From D towards DQG, one inequality at a time: 1,2-azaborine (C₄H₆BN) with N–H2 at 1.5 Å, (8e, 8o)

The model geometry is planar Cs, with these bond lengths in Å: B–N 1.42; B–C4 1.51; C1–N 1.35; C1–C2 1.36; C2–C3 1.41; C3–C4 1.36; B–H1 1.17; N–H2 1.01; C1–H3 1.08; C2–H4 1.08; C3–H5 1.08; C4–H6 1.08. Angles: C4–B–N 115°, C1–N–B 123°, C3–C4–B 119°, H1–B–N 119°, H2–N–B 121°, H6–C4–B 123°, H3–C1–N 118°, H5–C3–C4 121°, H4–C2–C1 120°. From there N–H2 is set to 1.5 Å, the pieces moving rigidly. H is the Coulomb Hamiltonian of 8 electrons in the 8 natural orbitals of a ¹A′ CASSCF/6-31G solution, with 17 inner orbitals (15 a′, 2 a″) kept full. This finite model is defined by its integrals in double precision, and its lower bounds say nothing about the continuum.

Orbitals (Cs labels; main atomic weights):
1 (a′): σ(B–C4); C4 2p 40%, B 2p 24%, B 2s 15%
2 (a′): σ(B–N); N 2p 40%, B 2p 29%, N 2s 22%
3 (a″): π(B–N, C1–N); N 2p 73%, B 2p 15%
4 (a′): σ(N–H2); N 2p 50%, H2 1s 41%
5 (a′): σ*(N–H2); H2 1s 57%, N 2p 33%
6 (a″): π*(B–N, C1–N); B 2p 33%, N 2p 22%, non-valence 22%
7 (a′): σ*(B–N); B 2s 30%, B 2p 30%, N 2p 19%
8 (a′): σ*(B–C4); B 2p 42%, C4 2p 22%, C4 2s 17%

The determinant Φ with occupations |22220000⟩ lies at −233.9491 hartree. E is H's lowest singlet eigenvalue, in millihartree (mEh) from there, and −E will be called the correlation energy. Starting from the D lower bound, how much does each short violated inequality of type Q or G buy?

Energy bounds are rounded outwards (lower ones down, upper ones up). The gaps and percentages that follow come from the printed numbers.

⟨H⟩ is linear in the one- and two-electron density matrices (the moments), so its minimum under conditions that every state obeys is a lower bound, here certified in interval arithmetic. The minimizing moments are called the optimum. With annihilators a, occupations n = a†a and their total N, ⟨B†B⟩ ≥ 0 for any linear combination B of monomials aa (D), a†a† (Q) or a†a (G). The moments are spin-invariant, and obey the sum rules ⟨X(N − 8)⟩ = ⟨XS_z⟩ = 0 for X = 1 or a†a.

Full CI (924 ¹A′ functions) gives a state Ψ with the leading weights |22220000⟩ 0.931, |22202000⟩ 0.034, |22020200⟩ 0.0082, |22111100⟩ 0.0064, |21120110⟩ 0.0060, |02220002⟩ 0.0031 and occupations 1.989, 1.981, 1.967, 1.920, 0.081, 0.033, 0.018, 0.011. Ψ proves E ≤ −108.87 and is numerically exact, so a lower bound's gap to that is its own slack. D gives E ≥ −4644.0, a gap of 4166% of the correlation energy, and DQG gives E ≥ −116.51 (7.0%, in 0.7 s). Each step below finds a few monomials that expose a violation in the last optimum, imposes the condition on all their combinations (a small block of its matrix), and minimizes again. Progress is given as a share of the way from D to DQG. Moments are uncertified, and those of the D optimum include the occupations 3.818, 2.132, 0.001, 1.207, 0.563, 0.001, 0.216, 0.063.

Step 1. The optimum violates Q on orbital 1 [σ(B–C4)]. For B = a†₁↑a†₁↓, B†B = (1−n₁↑)(1−n₁↓) = 1 − n₁↑ − n₁↓ + n₁↑n₁↓ has the mean 0.004 in Ψ, but −2.607 in that optimum. Then E ≥ −3429.6, up by 1214.4, and 27% of the way.

Step 2. The optimum violates G on orbitals 1 [σ(B–C4)] and 2 [σ(B–N)]. For B = a†₁↑a₂↑, B†B = (1−n₁↑)n₂↑ = n₂↑ − n₁↑n₂↑ has the mean 0.005 in Ψ, but −2.646 in that optimum. Then E ≥ −3142.1, up by 287.5, and 33% of the way.

Step 3. The optimum violates G on orbitals 2 [σ(B–N)] and 4 [σ(N–H2)]. For B = a†₂↑a₄↓, B†B = (1−n₂↑)n₄↓ = n₄↓ − n₂↑n₄↓ has the mean 0.008 in Ψ, but −2.123 in that optimum. Then E ≥ −2964.0, up by 178.1, and 37% of the way.

Step 4. The optimum violates G on orbitals 1 [σ(B–C4)] and 2 [σ(B–N)]. Take B₁ = a†₁↑a₂↓ and B₂ = a†₂↑a₂↓.
rounded mean of | Ψ | after step 3
B₁†B₁ = (1−n₁↑)n₂↓ = n₂↓ − n₁↑n₂↓ | 0.005 | −0.243
B₂†B₂ = (1−n₂↑)n₂↓ = n₂↓ − n₂↑n₂↓ | 0.005 | −0.316
B₁†B₂ = −n₂↓a†₂↑a₁↑ | 0.000 | 1.183
The last column's −0.316 for B₂ is already impossible, and the cross term makes it worse. For B = B₁ − B₂, ⟨B†B⟩ = −0.243 − 0.316 − 2×1.183 = −2.925, against 0.010 in Ψ. Then E ≥ −2798.0, up by 166.0, and 41% of the way.

Step 5. The optimum violates G on orbitals 1 [σ(B–C4)] and 4 [σ(N–H2)]. For B = a†₁↑a₄↑, B†B = (1−n₁↑)n₄↑ = n₄↑ − n₁↑n₄↑ has the mean 0.005 in Ψ, but −1.285 in that optimum. Then E ≥ −2668.2, up by 129.8, and 44% of the way.

Step 6. The optimum violates G on orbitals 1 [σ(B–C4)], 2 [σ(B–N)], 4 [σ(N–H2)] and 5 [σ*(N–H2)]. Take B₁ = a†₂↑a₄↓ and B₂ = a†₁↑a₅↓.
rounded mean of | Ψ | after step 5
B₁†B₁ = (1−n₂↑)n₄↓ = n₄↓ − n₂↑n₄↓ | 0.008 | 0.000
B₂†B₂ = (1−n₁↑)n₅↓ = n₅↓ − n₁↑n₅↓ | 0.000 | −0.155
B₁†B₂ = a†₄↓a₂↑a†₁↑a₅↓ = −a†₁↑a†₄↓a₅↓a₂↑ | 0.000 | 1.017
The last column's −0.155 for B₂ is already impossible, and the cross term makes it worse. For B = B₁ − B₂, ⟨B†B⟩ = 0.000 − 0.155 − 2×1.017 = −2.189, against 0.008 in Ψ. Then E ≥ −2583.4, up by 84.8, and 46% of the way.

Step 7. The optimum violates G on orbitals 1 [σ(B–C4)], 2 [σ(B–N)] and 4 [σ(N–H2)]. Take B₁ = a†₄↑a₁↑ and B₂ = a†₂↑a₁↑.
rounded mean of | Ψ | after step 6
B₁†B₁ = n₁↑(1−n₄↑) = n₁↑ − n₁↑n₄↑ | 0.040 | 0.055
B₂†B₂ = n₁↑(1−n₂↑) = n₁↑ − n₁↑n₂↑ | 0.009 | −0.172
B₁†B₂ = −n₁↑a†₂↑a₄↑ | 0.000 | 0.852
The last column's −0.172 for B₂ is already impossible, and the cross term makes it worse. For B = B₁ − B₂, ⟨B†B⟩ = 0.055 − 0.172 − 2×0.852 = −1.821, against 0.049 in Ψ. Then E ≥ −2519.5, up by 63.9, and 47% of the way.

Step 8. The optimum violates G on orbitals 2 [σ(B–N)] and 5 [σ*(N–H2)]. For B = a†₂↑a₅↓, B†B = (1−n₂↑)n₅↓ = n₅↓ − n₂↑n₅↓ has the mean 0.001 in Ψ, but −0.674 in that optimum. Then E ≥ −2493.9, up by 25.6, and 47% of the way.

Step 9. The optimum violates G on orbitals 1 [σ(B–C4)], 2 [σ(B–N)] and 4 [σ(N–H2)]. Take B₁ = a†₁↑a₂↑ and B₂ = a†₄↑a₂↑.
rounded mean of | Ψ | after step 8
B₁†B₁ = (1−n₁↑)n₂↑ = n₂↑ − n₁↑n₂↑ | 0.005 | 0.024
B₂†B₂ = n₂↑(1−n₄↑) = n₂↑ − n₂↑n₄↑ | 0.039 | −0.076
B₁†B₂ = −n₂↑a†₄↑a₁↑ | 0.000 | 0.886
The last column's −0.076 for B₂ is already impossible, and the cross term makes it worse. For B = B₁ − B₂, ⟨B†B⟩ = 0.024 − 0.076 − 2×0.886 = −1.824, against 0.044 in Ψ. Then E ≥ −2458.1, up by 35.8, and 48% of the way.

Step 10. The optimum violates Q on orbitals 1 [σ(B–C4)] and 2 [σ(B–N)]. Take B₁ = a†₁↑a†₁↓ and B₂ = a†₁↑a†₂↓.
rounded mean of | Ψ | after step 9
B₁†B₁ = (1−n₁↑)(1−n₁↓) = 1 − n₁↑ − n₁↓ + n₁↑n₁↓ | 0.004 | 0.000
B₂†B₂ = (1−n₁↑)(1−n₂↓) = 1 − n₁↑ − n₂↓ + n₁↑n₂↓ | 0.001 | −0.181
B₁†B₂ = −(1 − n₁↑)a†₂↓a₁↓ | −0.001 | 0.720
The last column's −0.181 for B₂ is already impossible, and the cross term makes it worse. For B = B₁ − B₂, ⟨B†B⟩ = 0.000 − 0.181 − 2×0.720 = −1.621, against 0.007 in Ψ. Then E ≥ −2239.9, up by 218.2, and 53% of the way.

Some later steps, taken in the same way:
step | type | the block's lowest eigenvalue | E ≥ | of the way | gap over −E
15 | G | −0.52 | −1948.0 | 60% | 1689%
20 | G | −0.43 | −1864.4 | 61% | 1613%
30 | G | −0.34 | −1598.7 | 67% | 1368%
40 | Q | −0.22 | −1494.3 | 70% | 1273%

At step 10, withdrawing the block of step 1, 2, 3, 4, 5, 6, 7, 8, 9 or 10 would cost under 0.1, under 0.1, under 0.1, 3.1, 8.3, 55.5, 196.8, 13.0, 38.9 or 218.2 mEh. After step 40, the whole matrices still have an eigenvalue of −0.89 in Q and −3.4 in G.